Effective mass along ∇x from the ground state's density, in a rectangular lattice with plane group p2mg

In the infinite continuum, H = −∇² + (∇²√ρ)/√ρ has ground state √ρ, where

ρ = 1 − 0.3 C₁ + 0.9 C₂
C₁ = cos y
C₂ = sin x sin y

The coordinates are the phases of the reciprocal basis vectors, in which ∇² = ∂x² + 1.5∂y². For small k along ∇x the lowest band is φ|k|². Bound φ = m/m*, which is also a mean-field condensate's superfluid fraction at this density.

Bounds are rounded outwards (lower ones down, upper ones up). Percentages come from the printed numbers.

For periodic u, the state √ρ exp(iκ(x + u)) has energy κ²J, where J = ⟨ρ|∇(x + u)|²⟩ is a mean over the cell. The best u is exact to order κ², so φ = min J. Subdividing the cell proves 0.05 ≤ ρ ≤ 1.95, so φ ≥ 0.05. By Cauchy–Schwarz, any conserved current also gives a lower bound. A uniform one gives φ ≥ 1/⟨1/ρ⟩ ≥ 0.59, and straight streamlines (Leggett) the mean of each line's harmonic mean, φ ≥ 0.73. At fixed x, ρ averages to 1, so no u(x) improves on φ ≤ 1.

Any u has a residual r = ∇·ρ∇(x + u), and correcting it would lower J by exactly ⟨r (−∇·ρ∇)⁻¹ r⟩. Replacing ρ there by its extremes puts the minimum between J − R/0.05 and J − R/1.95, where R = ⟨r (−∇²)⁻¹ r⟩. These four waves are needed, with −∇²f = tf:

wave | t | mean square
f₁ = cos x sin y | 2.5 | 1/4
f₂ = sin 2x | 4 | 1/2
f₃ = cos x sin 2y | 7 | 1/4
f₄ = sin 2x cos 2y | 10 | 1/4

∇x·∇C₁ = 0 and ∇x·∇C₂ = f₁. So u = 0 has r = 0.9 f₁ and R = 0.9²×(1/4)/2.5 ≈ 0.08100, giving −0.620 ≤ φ ≤ 0.959, which gains nothing from below. Next vary u in f₁.

−∇·(C₁∇f₁) = 2 f₃
−∇·(C₂∇f₁) = (1/2) f₂ − (5/4) f₄

With coefficient c₁, J = 1 − 0.45 c₁ + 0.625 c₁². Near its minimum, u = 0.36 f₁ has J ≈ 0.919 and
r = −0.162 f₂ + 0.216 f₃ + 0.405 f₄.
Then R ≈ 0.00905 (45% from f₄, 36% from f₂ and the rest from f₃), so 0.73 ≤ φ ≤ 0.92. The best u has the symmetry of ∇x·∇ρ, and all such waves up to a cutoff give:

symmetrized waves in u | J ≤ | φ ≥ | φ ≤ | width/(1 − φ) | time
1 with t ≤ 2.5 | 0.92 | 0.73 | 0.92 | 200% | 0.8 ms
3 with t ≤ 5.5 | 0.92 | 0.78 | 0.92 | 147% | 0.7 ms
7 with t ≤ 14.5 | 0.908 | 0.884 | 0.907 | 24% | 0.7 ms
16 with t ≤ 28 | 0.9056 | 0.9009 | 0.9055 | 4.8% | 0.7 ms
37 with t ≤ 62.5 | 0.90510 | 0.90449 | 0.90509 | 0.63% | 4 ms
82 with t ≤ 135 | 0.905020 | 0.904978 | 0.905019 | 0.043% | 2 ms
181 with t ≤ 294 | 0.9050133 | 0.9050121 | 0.9050132 | 0.0012% | 7 ms

So 1.1049562 ≤ m*/m ≤ 1.1049577. Second order in ρ − 1 gives 1 − 0.08100, which is provably too high, by about 15% of 1 − φ. Along ∇y, φ lies in [0.7948, 0.7949], so that direction is heavier.

Changing the modulation gives:

ρ | second order | certified φ
1 − 0.15 C₁ + 0.45 C₂ | 0.9798 | [0.9791, 0.9792]
1 + 0.9 C₂ | 0.9190 | [0.9082, 0.9083]
1 − 0.3 C₁ | 1 | 1